Free energy of the spin-½ transverse-field Ising antiferromagnet on the deltoidal trihexagonal lattice at T = 3

The infinite deltoidal trihexagonal lattice has sites A to F in each cell (x,y). The bonds are A–B, A–C, A–F(0,−1), B–D(−1,0), B–E, B–E(0,−1), C–D, C–E, C–E(1,−1), D–F, E–F, E–F(−1,0) and their translates, where a bare letter means cell 0. Each site has Pauli matrices X, Y, Z, and H is the sum of XᵢXⱼ over bonds and −Zᵢ over sites. Bound f = −T ln tr e^(−H/T) per site.

Bounds are rounded outwards (lower ones down, upper ones up). Gaps and their scale Δ come from the printed numbers, and Δ is rounded up.

Cover the lattice with copies of a tile of N sites. The product of their Gibbs states gives Nf ≤ −T ln tr e^(−H_tile/T) + ⟨cut bonds⟩ (Gibbs–Bogoliubov). For a lower bound, put bonds related by H's symmetries in one class, and divide each coupling in the tile by the share of its class that the tiles keep. H is then the mean of that tiling's symmetric images, and as f is concave in H, Nf is at least the scaled tile's free energy.

The tile 1 = A, 2 = B, 3 = C, 4 = D, 5 = E, 6 = F has the trace e^(2.81) + e^(2.77) + e^(1.93) + e^(1.91) + e^(1.62) + … ≈ 129.34, and the cut bonds average zero, so f ≤ −2.4312. Scaling 1–2, 1–3, 3–4, 4–6 by 3/2 and 2–5, 3–5, 5–6 by 2 makes the trace e^(4.27) + e^(4.27) + e^(2.53) + e^(2.51) + e^(2.35) + … ≈ 286.67, so f ≥ −2.8292.

Now order the sites by y, then x, then letter. Give each a shield, a few earlier sites, and let h be its bonds to earlier sites plus its field. By strong subadditivity, f is at least the mean over sites of ⟨h⟩ − T[S(site and shield) − S(shield)]. Each term alone is at least −T ln λmax(R), where R is e^(−h/T) traced over the site.
A has the earlier neighbour F(0,−1), and R = 2.226. Its shield then grows by E(1,−1), D(−1,0), E(0,−1).
B has the earlier neighbours A, D(−1,0), E(0,−1), and R has eigenvalues 2.226 (×6), 3.218 (×2). Its shield then grows by F(−1,0).
C has the earlier neighbours A, E(1,−1), and R has eigenvalues 2.112 (×2), 2.582 (×2). Its shield then grows by F(−1,0), B.
D has the earlier neighbour C, and R = 2.226. Its shield then grows by E(1,−1), F(−1,0), B.
E has the earlier neighbours C, B, F(−1,0), and R has eigenvalues 2.226 (×6), 3.218 (×2). Its shield then grows by D.
F has the earlier neighbours E, D, and R has eigenvalues 2.112 (×2), 2.582 (×2). Its shield then grows by E(2,−1), E(1,−1).
So −(1/2) ln(2.226 × 3.218 × 2.582 × 2.226 × 3.218 × 2.582) gives f ≥ −2.92. The Markov entropy decomposition instead minimizes that mean over density matrices that agree wherever their images under H's symmetries overlap, with shields grown to k sites. Its gap to the best tiling's f ≤ −2.4312 is given relative to Δ = 0.533, the most that the best lower bound lets f lie below −T ln 2.
k | unknown averages | f ≥ | gap/Δ | time
1 | 83 | −2.8197 | 73% | 0.2 s
2 | 83 | −2.7006 | 51% | 0.2 s
3 | 259 | −2.6610 | 43% | 0.4 s
4 | 1142 | −2.6123 | 34% | 4 s

These are some uncertified averages in the density matrices that attain those bounds.
average | k = 1 | k = 2 | k = 4
⟨XX⟩ on A, B | −0.548 | −0.454 | −0.409
⟨XX⟩ on B, E | −0.556 | −0.524 | −0.463
⟨Z⟩ on A | 0.248 | 0.272 | 0.281
⟨Z⟩ on B | 0.242 | 0.248 | 0.266
⟨Z⟩ on E | 0.188 | 0.233 | 0.226
⟨XX⟩ on A, E(1,−1) | 0.951 | 0.398 | 0.326
⟨XX⟩ on A, D(−1,0) | 0.938 | 0.928 | 0.218
⟨XX⟩ on C, B | 0.941 | 0.938 | 0.378
⟨XX⟩ on C, F(−1,0) | 0.941 | 0.938 | 0.337

With translations as the only lattice symmetry, k = 3 gives −2.7378. For comparison, the high-temperature series −T ln 2 − (3/2)T⁻¹ − (1/12)T⁻³ is no bound. It is set beside the bounds on f here.
T | k = 3 ≥ | tiles ≤ | series
12 | −8.455 | −8.407 | −8.443
6 | −4.438 | −4.338 | −4.409
3 | −2.661 | −2.431 | −2.583
3/2 | −2.167 | −1.683 | −2.064
3/4 | −2.133 | −1.488 | −2.717